Rotational levels of ⁷⁴Ge⁸⁰Se up to J = 80

For the ¹Σ⁺ state of ⁷⁴Ge⁸⁰Se, let ρ = r/(2.159 Å) > 0 be the scaled bond length and z = 1 − 1/ρ. At rotational quantum number J, in cm⁻¹,

H_J = 0.09418(−d²/dρ² + J(J + 1)/ρ²) + V, V = 433800z² − 451000z³ − 693000z⁴ − 895000z⁵ + 31000000z⁶.

The constant B = 0.09418 belongs to the reduced mass 38.401 u. V was fitted to CCSD(T)/def2-TZVPP energies from 1.95 to 2.46 Å (rms error 2 cm⁻¹ about its unrounded minimum) and made to keep a single well outside that range; the rounded numbers define H_J.

Bound the lowest eigenvalue E(J) for J ≤ 80, and the rotational constant B₀ = 0.09418⟨1/ρ²⟩ of the J = 0 state. All claims are about this model, not about experiment.

Bounds, including the coefficients of linear ones, the range of B₀'s percentage change and any figure marked "at least", are rounded outwards (lower ones down, upper ones up). Gaps and percentages come from the printed numbers.

By Sturm's theorem V ≥ 357800(z − 0.00014)² − 0.04 for all z < 1. The right side is Kratzer's potential, 357800/ρ² − 715499.8/ρ + 357699.8. Its 1/ρ² term joins the centrifugal one, leaving a Coulomb problem at any J. With g = 357800/0.09418 = 3799108.09 and n = ½ + √(g + (J + ½)²),

E(J) ≥ 357800·0.99986²·(1 − g/n²) − 0.04.

At J = 0, n = 1949.630150 and E ≥ 183.4; at J = 80, n = 1951.291722 and E ≥ 792.0. The curve 358000(z − 0.0003)² − 1, also under V and with its own g = 3801231.68, gives a lower bound β on the next level when n is raised by 1.

Trial functions ρ^p exp(−bρ) have rational moments. For J = 0 take p = 2141.8 and b = 2140, so that (4283.6 − k)⟨zᵏ⁺¹⟩ = (3.6 − 2k)⟨zᵏ⟩ + k⟨zᵏ⁻¹⟩ and ⟨z⟩ = 0.000840, ⟨z²⟩ = 0.0002338170, ⟨z³⟩ = 3.707×10⁻⁷, ⟨z⁴⟩ = 1.637×10⁻⁷, ⟨z⁵⟩ = 1.78×10⁻¹⁰ and ⟨z⁶⟩ = 1.91×10⁻¹⁰. The kinetic energy is 0.09418·2140²/4282.6 = 100.7114 and ⟨V⟩ = 101.4298 − 0.1672 − 0.1134 − 0.0002 + 0.0059. The sum ε, rounded up below, is an upper bound, and with the variance σ² Temple's lower bound is ε − σ²/(β − ε).

J | Kratzer's bound | p | b | ε | σ² | β | Temple's bound
0 | 183.4 | 2141.8 | 2140 | 201.867 | 15.8 | 548.9 | 201.820
20 | 222.9 | 2142 | 2140 | 241.362 | 15.8 | 588.3 | 241.316
40 | 337.6 | 2142.55 | 2140 | 356.046 | 15.7 | 702.8 | 356.000
60 | 527.4 | 2143.5 | 2140 | 545.799 | 15.6 | 892.2 | 545.753
80 | 792.0 | 2140.8 | 2136 | 810.421 | 15.7 | 1156.3 | 810.374

At J = 80 the gap between the bounds, relative to the rotational energy 608.6, is 3.0% with Kratzer's curve (200 ms) and 0.0077% with Temple's (80 ms, given β). Mixing in the powers ρ^(p−2) to ρ^(p+2) gives [810.407404, 810.407412], or 1.3×10⁻⁶% (5 ms, given β, p and b), and with ρ^(p−4) to ρ^(p+4) the gap is 1.6×10⁻⁷% (7 ms). Those nine functions give 201.853346 ≤ E(0) ≤ 201.853347, 241.348805 ≤ E(20) ≤ 241.348806, 356.032724 ≤ E(40) ≤ 356.032725, 545.785141 ≤ E(60) ≤ 545.785142 and 810.407410 ≤ E(80) ≤ 810.407411.

H_J is linear in λ = J(J + 1), so E is a minimum of linear functions and concave in λ. It lies above the chord from λ = 0 to 6480, and below the line given by the J = 0 trial function, whose ⟨1/ρ²⟩ is 4280²/(4283.6·4282.6). For all 81 values of J at once,

201.853 + 0.0939126λ ≤ E(J) ≤ 201.867 + 0.0940438λ.

At J = 40 (λ = 1640) this reads 355.869664 ≤ E ≤ 356.098832. The chord loses 0.16 there, against 18 for Kratzer's curve.

B₀ is the slope at λ = 0, so it lies between the slopes of the chords on either side. The operator is just as well defined for the unphysical λ = ±¼. Thirteen functions give E ≥ 201.8298348931 at λ = −¼, E ≤ 201.8533462471 at 0 and E ≥ 201.8768575984 at ¼, so 0.094045405 ≤ B₀ ≤ 0.094045416. Zero-point motion thus changes the rotational constant of ⁷⁴Ge⁸⁰Se by −0.1430% to −0.1429%. Dunham's first-order estimate, with ω = 2√(0.09418·433800) and a₁ = −451000/433800 − 2, is B + 3B²(1 + a₁)/ω = 0.094045742, too high by at least 3.2×10⁻⁷.

Concavity also makes the rigid rotor E(0) + B₀λ an upper bound. Its certified excess, beside the usual centrifugal estimate (0.09418²/433800)λ², is:

J | excess | estimate
20 | [0.0036101, 0.0036168] | 0.00360684
40 | [0.055085, 0.055106] | 0.0549940
60 | [0.274386, 0.274429] | 0.273899
80 | [0.860159, 0.860233] | 0.85857

At J = 80 the estimate is too low by at least 0.0015.

Gaps and ratios use the printed bounds unless stated. Intermediate decimals and uncertified values are each rounded from full precision.